Frustrating spins 5/2 on a bow tie

All 5 sites have spin s = 5/2. H = Σ J Sᵢ·Sⱼ over 6 bonds:
J = 4 on 1–2, 1–4
J = 1 on 2–3, 4–5
J = x on 1–3, 1–5
As x rises from 0, bound the first point x* at which the ground state's total spin changes.

Bounds are rounded outwards (lower ones down, upper ones up), and the intercepts and slopes of the states' lines are rounded up. Percentages come from the printed bounds.

Write H = A + xB. For x ≤ 0, Lieb–Mattis applies to the sublattices {1,3,5} and {2,4}, of spins 3×5/2 = 15/2 and 2×5/2 = 5, so S = 5/2. Let E be the lowest energy with S = 5/2, and F that of the other 12 sectors. Certified diagonalization (<0.1 s) gives, at x = 0:
S | multiplets | energy ≥ | slope ⟨B⟩ ≤
1/2 | 45 | −69.803 | 7.056
3/2 | 84 | −71.665 | 9.205
5/2 | 111 | −73.514 | 11.410
7/2 | 120 | −70.689 | 9.942
9/2 | 115 | −67.028 | 7.921
11/2 | 100 | −62.488 | 5.202
The 7 sectors left out have energy ≥ −56.993.

Split B into solvable pieces, with S(…) summing spins:
  S₁·S(3,5) ≥ −(5/2)×(5 + 1) = −15
So B ≥ −15. By Weyl, F ≥ −71.665 − 15x while E's state at x = 0 gives E ≤ −73.513 + 11.41x, so x* ≥ 1.848/26.41 ≥ 0.0699.

E and F are concave, so they lie above their chords and below their states' lines ⟨A⟩ + x⟨B⟩. The spin holds while one of E's lines is under F's chords, and has changed once one of F's lines is under E's chords. A coarse scan first finds the spin changed at x = 1.5, so start there.
x = 1.5: E ≥ −62.197 with line −61.741 − 0.303x, and F ≥ −64.641 (S = 15/2) with line −46.492 − 12.098x.
  −73.513 + 11.41x minus F's chord is −1.848 at 0 and 8.243 at 1.5, so x* ≥ 1.5×1.848/10.091 ≥ 0.27.
  −46.492 − 12.098x minus E's chord is 27.022 at 0 and −2.442 at 1.5, so x* ≤ 1.5×27.022/29.464 ≤ 1.38.
x = 1: E ≥ −63.057 with line −71.657 + 8.601x, and F ≥ −62.977 (S = 3/2) with line −70.682 + 7.707x.
  [0, 1] is safe: at worst, where two of E's lines meet at 1.856/2.809, −65.974 < −65.925.
  −71.657 + 8.601x minus F's chord is −0.079 at 1 and 5.8855 at 1.5, so x* ≥ 1 + 0.5×0.079/5.9645 ≥ 1.00.
  −46.492 − 12.098x minus E's chord is 4.467 at 1 and −2.442 at 1.5, so x* ≤ 1 + 0.5×4.467/6.909 ≤ 1.33.
x = 1.2: E ≥ −62.205 with line −63.025 + 0.684x, and F ≥ −62.308 (S = 9/2) with line −60.87 − 1.197x.
  −71.657 + 8.601x minus F's chord is −0.079 at 1 and 0.9722 at 1.2, so x* ≥ 1 + 0.2×0.079/1.0512 ≥ 1.01.
  −60.87 − 1.197x minus E's chord is 0.99 at 1 and −0.1014 at 1.2, so x* ≤ 1 + 0.2×0.99/1.0914 ≤ 1.19.
x = 1.1: E ≥ −62.347 with line −65.008 + 2.42x, and F ≥ −62.403 (S = 7/2) with line −65.634 + 2.939x.
  −71.657 + 8.601x minus F's chord is −0.079 at 1 and 0.2071 at 1.1, so x* ≥ 1 + 0.1×0.079/0.2861 ≥ 1.027.
  −65.634 + 2.939x minus E's chord is 0.362 at 1 and −0.0541 at 1.1, so x* ≤ 1 + 0.1×0.362/0.4161 ≤ 1.087.
x = 1.05: E ≥ −62.6381 with line −71.1244 + 8.0823x, and F ≥ −62.598 (S = 3/2) with line −70.3739 + 7.4057x.
  [1, 1.05] is safe: at worst, at 1.05, −62.637 < −62.598.
  −71.1244 + 8.0823x minus F's chord is −0.039985 at 1.05 and 0.16913 at 1.1, so x* ≥ 1.05 + 0.05×0.039985/0.209115 ≥ 1.059.
  −65.634 + 2.939x minus E's chord is 0.09005 at 1.05 and −0.0541 at 1.1, so x* ≤ 1.05 + 0.05×0.09005/0.14415 ≤ 1.082.
x = 1.07: E ≥ −62.4795 with line −70.7881 + 7.7652x, and F ≥ −62.5012 (S = 7/2) with line −66.3775 + 3.6229x.
  −70.7881 + 7.7652x minus F's chord is −0.03664 at 1.05 and 0.021864 at 1.07, so x* ≥ 1.05 + 0.02×0.03664/0.058504 ≥ 1.0625.
  −66.3775 + 3.6229x minus E's chord is 0.064645 at 1.05 and −0.021497 at 1.07, so x* ≤ 1.05 + 0.02×0.064645/0.086142 ≤ 1.0651.

So 1.0625 ≤ x* ≤ 1.0651. The width is 0.24% of the lower end, and Weyl's bound reached 6.6% of that end. To first order in x, S = 3/2 would cross at (−71.665 + 73.514)/(11.41 − 9.205) ≈ 0.839. Classical spins start to cant near 0.800. Further diagonalization finds a ground state with S = 7/2 at x = 1.07; S = 15/2 at x = 1.5, 2, 3, 5 and 10.